How strongly can electrons and light ions of charge 2 bind?

Electrons of charge −1 and principal masses 1, 1 and 5 neutralize ions of charge 2 and principal masses 50, 50 and 500, in three dimensions, with Coulomb forces, in Hartree units. Both are fermions, whose numbers of flavours (spins and valleys, electrons first) are (2, 1), (2, 2), (2, 4), (2, 8) or (12, 2). We bound e, the least energy per ion over all numbers of particles.

The ratios of lower to upper bounds come from the printed numbers, and are rounded up.

Freeze one species, and let the other, with ν flavours and density ρ, move among them. By the Lieb–Thirring inequality its kinetic energy is at least K∫ρ^(5/3), with K = 0.3(6π²/(1.456ν))^(2/3)/m, where the geometric mean mass m is 1.71 for electrons and 107.8 for ions. Each step is rounded to the safe side.

Baxter's inequality bounds the whole Coulomb energy by −pΣ1/Dᵢ, Dᵢ being a moving particle's distance to the nearest frozen one, and p = 5 for electrons or 8 for ions. Add and subtract μ for each moving particle. Minimizing over ρ, the well (p/r − μ)₊ around each frozen particle costs at most w/√μ, with w = (π²/2)(0.6/K)^(3/2)p³. So e ≥ −2μ − w/√μ for electrons, and −μ − 2w/√μ for ions.

Flavours | (2, 1) | (2, 2) | (2, 4) | (2, 8) | (12, 2)
electrons move: K | 1.307 | 1.307 | 1.307 | 1.307 | 0.3958
w | 191.9 | 191.9 | 191.9 | 191.9 | 1152
best μ | 13.2 | 13.2 | 13.2 | 13.2 | 43.6
e ≥ | −79.3 | −79.3 | −79.3 | −79.3 | −262
ions move: K | 0.03291 | 0.02073 | 0.01306 | 0.008228 | 0.02073
w | 196687 | 393431 | 786778 | 1573350 | 393431
best μ | 3380 | 5370 | 8520 | 13500 | 5370
e ≥ | −10147 | −16108 | −25568 | −40583 | −16108

Thomas–Fermi theory keeps the screening. By Teller's theorem its molecules lie above their separate atoms. For an atom of charge z, any screened potential zχ(br)/r with χ(0) = 1 gives E ≥ −1.6π(0.6/K)^(3/2)z^(5/2)I/√b − z²bJ/2, with I = ∫χ^(5/2)dy/√y and J = ∫χ′²dy. The best b turns that into −cz^(7/3)/K.

χ(y) | I, a Beta function | J | c ≤
(1 − y)³, cut at 1 | B(1/2, 17/2) = 0.6169 | 9/5 | 2.329
(1 − y)⁴, cut at 1 | B(1/2, 11) = 0.5405 | 16/7 | 2.309
(1 + y)^(−1) | B(1/2, 2) = 1.3333 | 1/3 | 2.219
(1 + y)^(−6) | B(1/2, 29/2) = 0.4695 | 36/13 | 2.241

By the Lieb–Oxford inequality, exchange and correlation gain at most 1.64∫ρ^(4/3). A share x of the kinetic energy caps that at 1.64²/(4xK) for each moving particle (all for unit charge; moving ions have z = 1/2, and 16 times the energy). So e ≥ −a/(1 − x) − s/x, which at best is −(√a + √s)², with the atoms' a = 11.19/K and s = 1.3448/K for electrons, and 14.09/K and 10.7584/K for ions. Finally, split H = (T₁ + θV) + (T₂ + (1 − θ)V) to use both kinetic energies. Bounds −A and −B go with the coupling's square, so e ≥ −θ²A − (1 − θ)²B, or −AB/(A + B) at best.

Flavours | (2, 1) | (2, 2) | (2, 4) | (2, 8) | (12, 2)
electrons move: a | 8.562 | 8.562 | 8.562 | 8.562 | 28.28
s | 1.029 | 1.029 | 1.029 | 1.029 | 3.398
e ≥ | −15.6 | −15.6 | −15.6 | −15.6 | −51.3
ions move: a | 428.2 | 679.7 | 1079 | 1713 | 679.7
s | 327.0 | 519.0 | 823.8 | 1308 | 519.0
e ≥ | −1504 | −2387 | −3789 | −6015 | −2387
electrons' θ, by Teller | 0.99 | 0.994 | 0.996 | 0.997 | 0.98
e ≥, both, by Baxter | −78.7 | −79.0 | −79.1 | −79.2 | −258
e ≥, both, by Teller | −15.5 | −15.5 | −15.6 | −15.6 | −50.3

From above, distant atoms with two electrons in one spherical 1s orbital and the direction-averaged reduced mass 1500/1121 give e ≤ −3.810. Fermi seas at ion density n give tn^(2/3) − un^(1/3), or −u²/(4t) at best.

Flavours | (2, 1) | (2, 2) | (2, 4) | (2, 8) | (12, 2)
t, kinetic | 5.374 | 5.358 | 5.348 | 5.342 | 1.642
u, exchange | 5.100 | 4.411 | 3.864 | 3.431 | 3.619
e ≤, seas | −1.20 | −0.907 | −0.697 | −0.550 | −1.99
best lower/best upper | 4.07 | 4.07 | 4.10 | 4.10 | 13.3

So the matter is stable, and its binding is known to within a factor that runs from 4.07 to 13.3.